Is there a complete gap above band 4 of a simple cubic lattice with space group P4̄3m?

An atom in the infinite continuum has H = −∇² + V with

V = −(cos x + cos y + cos z) − 0.8 (sin 2x sin y sin z + cyclic).

Lengths are in units of a/2π and energies of (2πħ/a)²/2m, for a cube of side a. Reciprocal vectors G = (h, j, l) have integer entries, and |G|² = h² + j² + l². Bound Δ = min E₅(k) − max E₄(k), over the whole Brillouin zone of the primitive cell. “+ cyclic” adds the two images, under x → y → z → x, of all the terms before it in its sum.

Bounds are rounded outwards (lower ones down, upper ones up), and squared distances are rounded up. Percentages and bounds on Δ come from the printed numbers, unless marked “before rounding” or “by slope”.

Term by term V ≥ −(1×3 + 0.8×3) = −5.4, and subdividing the cell proves V ≥ v = −3.33. Treated as separate oscillators (uncertified), the wells give no gap above band 4, to the digits shown.

well at (in units of π) | per primitive cell | V | curvatures κ | quanta √(2κ) | lowest level
(0.26, 0.26, 0.26) | 4 | −3.33 | 2.75, 3.50, 3.50 | 2.35, 2.65, 2.65 | 0.50
(0, 0, 0) | 1 | −3.00 | 1.00, 1.00, 1.00 | 1.41, 1.41, 1.41 | −0.89
(0.60, 0.60, 1.40) | 4 | −0.35 | 1.47, 1.47, 3.58 | 1.71, 1.71, 2.68 | 2.70

Symmetry and time reversal leave 1/48 of the zone, a tetrahedron with corners Γ = (0, 0, 0), X = (1/2, 0, 0), M = (1/2, 1/2, 0) and R = (1/2, 1/2, 1/2), where |k|² ≤ 3/4. Plane waves up to a cutoff give upper bounds. On the rest H(k) ≥ d(G) = (|G| − |k|max)² − 3.33. If every d exceeds 0.9, subtracting Σ V|G⟩⟨G|V/(d − 0.9) over them (Schur) gives a lower matrix, whose levels below 0.9 are lower bounds at every k. Where a coarse search puts the edges, the two matrices give:

G² up to | waves | least d | E₄ at M | E₅ at Γ
3 | 27 | (√4 − 0.866)² − 3.33 ≈ −2.0 | ≤ 0.361, no lower bound | ≤ 0.629, no lower bound
6 | 81 | (√8 − 0.866)² − 3.33 ≈ 0.5 | ≤ 0.128, no lower bound | ≤ 0.533, no lower bound
10 | 147 | (√11 − 0.866)² − 3.33 ≈ 2.7 | [0.054, 0.096] | [0.502, 0.529]
16 | 257 | (√17 − 0.866)² − 3.33 ≈ 7.3 | [0.0815, 0.0858] | [0.5219, 0.5240]
22 | 461 | (√24 − 0.866)² − 3.33 ≈ 12.9 | [0.08355, 0.08368] | [0.523129, 0.523159]

With 461 waves, the symmetry points and corners show that Δ ≤ 0.524 − 0.083 = 0.441:

k | levels for V = 0 | lower bands, roughly | E₄ | E₅
Γ | 0, 1 (×6) | −1.19, 0.04, 0.04 | [0.041, 0.042] | [0.523, 0.524]
X | 1/4 (×2), 5/4 (×8) | −1.16, −0.23, 0.06 | [0.064, 0.065] | [0.555, 0.556]
M | 1/2 (×4), 3/2 (×8) | −1.13, −0.21, −0.21 | [0.083, 0.084] | [0.586, 0.587]
R | 3/4 (×8) | −1.10, −0.18, −0.18 | [−0.181, −0.180] | [0.796, 0.797]

In between, use that H(k) − |k|² is affine in k. Cut the domain into eight cells and freeze the four lowest states of each centre. Their top Ritz value is at least E₄ and convex in k, so the corners prove E₄ ≤ 0.208:

corners (worst 6 cells) | top Ritz value there
Γ, X, (1/4, 1/4, 0), (1/4, 1/4, 1/4) | 0.208, 0.207, 0.100, 0.026
(1/4, 1/4, 1/4), (1/2, 1/4, 0), M, (1/2, 1/4, 1/4) | −0.005, 0.148, 0.197, −0.042
(1/4, 1/4, 1/4), X, (1/2, 1/4, 0), (1/2, 1/4, 1/4) | −0.011, 0.197, 0.150, −0.044
(1/4, 1/4, 0), X, (1/2, 1/4, 0), (1/4, 1/4, 1/4) | 0.107, 0.196, 0.120, 0.035
(3/8, 3/8, 1/8), (1/2, 1/4, 1/4), M, (1/2, 1/2, 1/4) | 0.034, −0.035, 0.183, −0.047
(1/4, 1/4, 0), (1/2, 1/4, 0), M, (1/4, 1/4, 1/4) | 0.108, 0.120, 0.167, 0.039

For E₅, cut the domain afresh, and in each cell add to the lower matrix a large multiple of the projector on the centre's four lowest states. That has rank four, so the least eigenvalue μ is still at most E₅. For any point c, μ − |k − c|² is concave in k, so its least value at the corners bounds the whole cell. With rounded entries this gives E₅ ≥ 0.431:

corners (worst 6 cells) | μ there | c | squared distance to c | least difference
Γ, (1/4, 0, 0), (1/4, 1/4, 0), (1/8, 1/8, 1/8) | 0.437, 0.495, 0.547, 0.587 | (0.01, 0.01, 0) | 0.001, 0.058, 0.116, 0.043 | 0.431
(1/4, 1/4, 0), X, (1/2, 1/4, 0), (1/4, 1/4, 1/4) | 0.531, 0.448, 0.547, 0.729 | (0.46, 0.04, 0) | 0.089, 0.004, 0.046, 0.151 | 0.442
(1/4, 1/4, 1/4), (1/2, 1/4, 1/4), M, R | 0.804, 0.799, 0.446, 0.698 | M | 0.188, 0.125, 0, 0.250 | 0.446
(1/4, 1/4, 1/4), X, (1/2, 1/4, 0), (1/2, 1/4, 1/4) | 0.787, 0.449, 0.504, 0.787 | (0.5, 0.02, 0) | 0.178, 0.001, 0.053, 0.116 | 0.448
(1/8, 1/8, 1/8), (1/4, 0, 0), (1/4, 1/4, 0), (1/4, 1/4, 1/4) | 0.616, 0.452, 0.510, 0.783 | (0.25, 0.01, 0) | 0.045, 0.001, 0.058, 0.121 | 0.451
(1/4, 0, 0), X, (1/4, 1/4, 0), (1/4, 1/4, 1/4) | 0.473, 0.488, 0.531, 0.734 | (0.34, 0.01, 0) | 0.009, 0.026, 0.066, 0.129 | 0.462

Conversely, E₄ ≥ 0.08355 at M and E₅ ≤ 0.523159 at Γ, so Δ ≤ 0.439609. The slack is the distance to that, as a share of its size. Now bisect the worst cell repeatedly, each half keeping its parent's bound if that is better. Here the corner values and distances aren't rounded. For comparison, the last column uses only that √(E + 3.33) has slope at most 1 in k, with at least as many cells.

cells | max E₄ ≤ | min E₅ ≥ | Δ ≥ | slack | time | Δ ≥, by slope
1 + 1 | 0.397 | 0.244 | −0.153 | 135% | 0.7 s | −2.934
8 + 8 | 0.208 | 0.436 | 0.228 | 48% | 6.4 s | −1.275
40 + 40 | 0.126 | 0.502 | 0.376 | 14% | 32 s | −0.553
200 + 200 | 0.0876 | 0.5231 | 0.4355 | 0.93% | 160 s | −0.072
800 + 200 | 0.08368 | 0.52312 | 0.43944 | 0.038% | 230 s | 0.147

So 0.43944 ≤ Δ ≤ 0.439609, and the gap is complete. Before rounding, the cutoff's uncertainty in the two levels behind the upper bound makes up nearly all of this interval. Discarding the cells whose bounds rule them out puts the maximum within 0.19 of M, up to symmetry.

The same proof at other depths gives:

V scaled by | max E₄ | min E₅ | Δ
0.25 | [1.081, 1.089] | [0.776, 0.778] | [−0.313, −0.303]
0.5 | [0.827, 0.841] | [0.830, 0.831] | [−0.011, 0.004]
0.75 | [0.493, 0.497] | [0.707, 0.708] | [0.210, 0.215]
1 | [0.08355, 0.08368] | [0.52312, 0.523159] | [0.43944, 0.439609]

The gap opens between 0.25 and 0.75 times this depth.